Building the Kantorovich potential of five electrons on 8 sites of a square lattice

A finite lattice model has five electrons, at most two per site. The sites are A (0,0), B (0,2), C (1,2), D (2,2), E (3,2), F (0,3), G (1,3), H (1,4). The gate-screened pair energy 120(1/r − 1/√(r² + 16)) is rounded to w = 91, 57, 33, 27, 18, 16, 14, 11, 8 at squared distances r² = 1, 2, 4, 5, 8, 9, 10, 13, 17. A pair on one site has w = 140. The mean occupations are ρ = A 0.2, B 0.55, C 0.45, D 0.35, E 0.3, F 0.95, G 0.8, H 1.4. A plan is a mixture of configurations (lists of occupied sites) with these means, and V is the least mean repulsion of any plan. No quantum state with these occupations has less.

The pair energies are
    A   B   C   D   E   F   G   H
A 140  33  27  18  11  16  14   8
B     140  91  33  16  91  57  27
C         140  91  33  57  91  33
D             140  91  27  57  27
E                 140  14  27  18
F                     140  91  57
G                         140  91
H                             140

Given any potential u on the sites, call a configuration's repulsion minus its sum of u its net energy. If c is the lowest of the 504 net energies, averaging gives V ≥ c + Σ u_i ρ_i. Start from the Hartree potential Σ_j w_ij ρ_j, rounded: u = A 106, B 311, C 333, D 248, E 160, F 378, G 429, H 369. The lowest is BDFGH, with c = 558 − 311 − 248 − 378 − 429 − 369 = −1177, so V ≥ −1177 + 1695.8 = 518.8.

If every lowest configuration has at most k electrons in a set S, but ρ(S) > k, raising u on S by δ gains δ(ρ(S) − k), until a fuller configuration ties. Each step scans many sets for an S with a large gain. It lists the configurations that are lowest, then one that ties with them soonest and its present net energy.
1. S = AFGH has ρ = 3.35 but gets 3 from BDFGH. CFFHH has 4 there, at 688 − 333 − 378 − 378 − 369 − 369 = −1139, so δ = 38. Now u = (144, 311, 333, 248, 160, 416, 467, 407), c = −1291, V ≥ 532.1.
2. S = E has ρ = 0.3 but gets none from BDFGH, CFFHH. BEFGH has 1 there, at 489 − 311 − 160 − 416 − 467 − 407 = −1272, so δ = 19. Now u = (144, 311, 333, 248, 179, 416, 467, 407), c = −1291, V ≥ 537.8.
3. S = ADEH has ρ = 2.25 but gets 2 from BDFGH, BEFGH, CFFHH. CEFHH has 3 there, at 460 − 333 − 179 − 416 − 407 − 407 = −1282, so δ = 9. Now u = (153, 311, 333, 257, 188, 416, 467, 416), c = −1309, V ≥ 540.05.
4. S = ABC has ρ = 1.2 but gets 1 from BDFGH, BEFGH, CEFHH, CFFHH. ACFGH has 2 there, at 485 − 153 − 333 − 416 − 467 − 416 = −1300, so δ = 9. Now u = (162, 320, 342, 257, 188, 416, 467, 416), c = −1318, V ≥ 541.85.
5. S = ABCDEGH has ρ = 4.05 but gets at most 4 from ACFGH, BDFGH, BEFGH, CEFHH, CFFHH. BEGGH has 5 there, at 551 − 320 − 188 − 467 − 467 − 416 = −1307, so δ = 11. Now u = (173, 331, 353, 268, 199, 416, 478, 427), c = −1362, V ≥ 542.4.
6. S = ABH has ρ = 2.15 but gets 2 from ACFGH, BDFGH, BEFGH, BEGGH, CEFHH. ACFHH has 3 there, at 436 − 173 − 353 − 416 − 427 − 427 = −1360, so δ = 2. Now u = (175, 333, 353, 268, 199, 416, 478, 429), c = −1366, V ≥ 542.7.
7. S = FGH has ρ = 3.15 but gets 3 from ACFGH, ACFHH, BDFGH, BEFGH, BEGGH, CEFHH. CFGHH has 4 there, at 741 − 353 − 416 − 478 − 429 − 429 = −1364, so δ = 2. Now u = (175, 333, 353, 268, 199, 418, 480, 431), c = −1372, V ≥ 543.

The lowest configurations can now be mixed into ρ, and such a plan attains the bound:
probability | configuration | repulsion | sum of u
0.35 | BDFGH | 33 + 91 + 57 + 27 + 27 + 57 + 27 + 91 + 57 + 91 = 558 | 1930
0.15 | ACFHH | 27 + 16 + 8 + 8 + 57 + 33 + 33 + 57 + 57 + 140 = 436 | 1808
0.15 | BEFGH | 16 + 91 + 57 + 27 + 14 + 27 + 18 + 91 + 57 + 91 = 489 | 1861
0.15 | CFGHH | 57 + 91 + 33 + 33 + 91 + 57 + 57 + 91 + 91 + 140 = 741 | 2113
0.1 | CEFHH | 33 + 57 + 33 + 33 + 14 + 18 + 18 + 57 + 57 + 140 = 460 | 1832
0.05 | ACFGH | 27 + 16 + 14 + 8 + 57 + 91 + 33 + 91 + 57 + 91 = 485 | 1857
0.05 | BEGGH | 16 + 57 + 57 + 27 + 27 + 27 + 18 + 140 + 91 + 91 = 551 | 1923
Hence V = 0.35·558 + 0.15·436 + 0.15·489 + 0.15·741 + 0.1·460 + 0.05·485 + 0.05·551 = 543, which is 304.98 below the mean field, ½Σ_ij w_ij ρ_i ρ_j = 847.98. Relative to that 304.98, the gap was 7.9% initially, 1.7% after step 2, 0.38% after step 4 and 0.098% after step 6.

A state with this density exceeds V by its mean net energy above c. The next configurations are AFGGH (1 above), CEFGH (3 above), BDFHH (4 above), ABGGH (5 above), ADFGH (6 above) and BDGHH (6 above). So any state with this density, quantum or classical, whose repulsion is at most 543.1 has at least 90% of its probability on the seven lowest ones.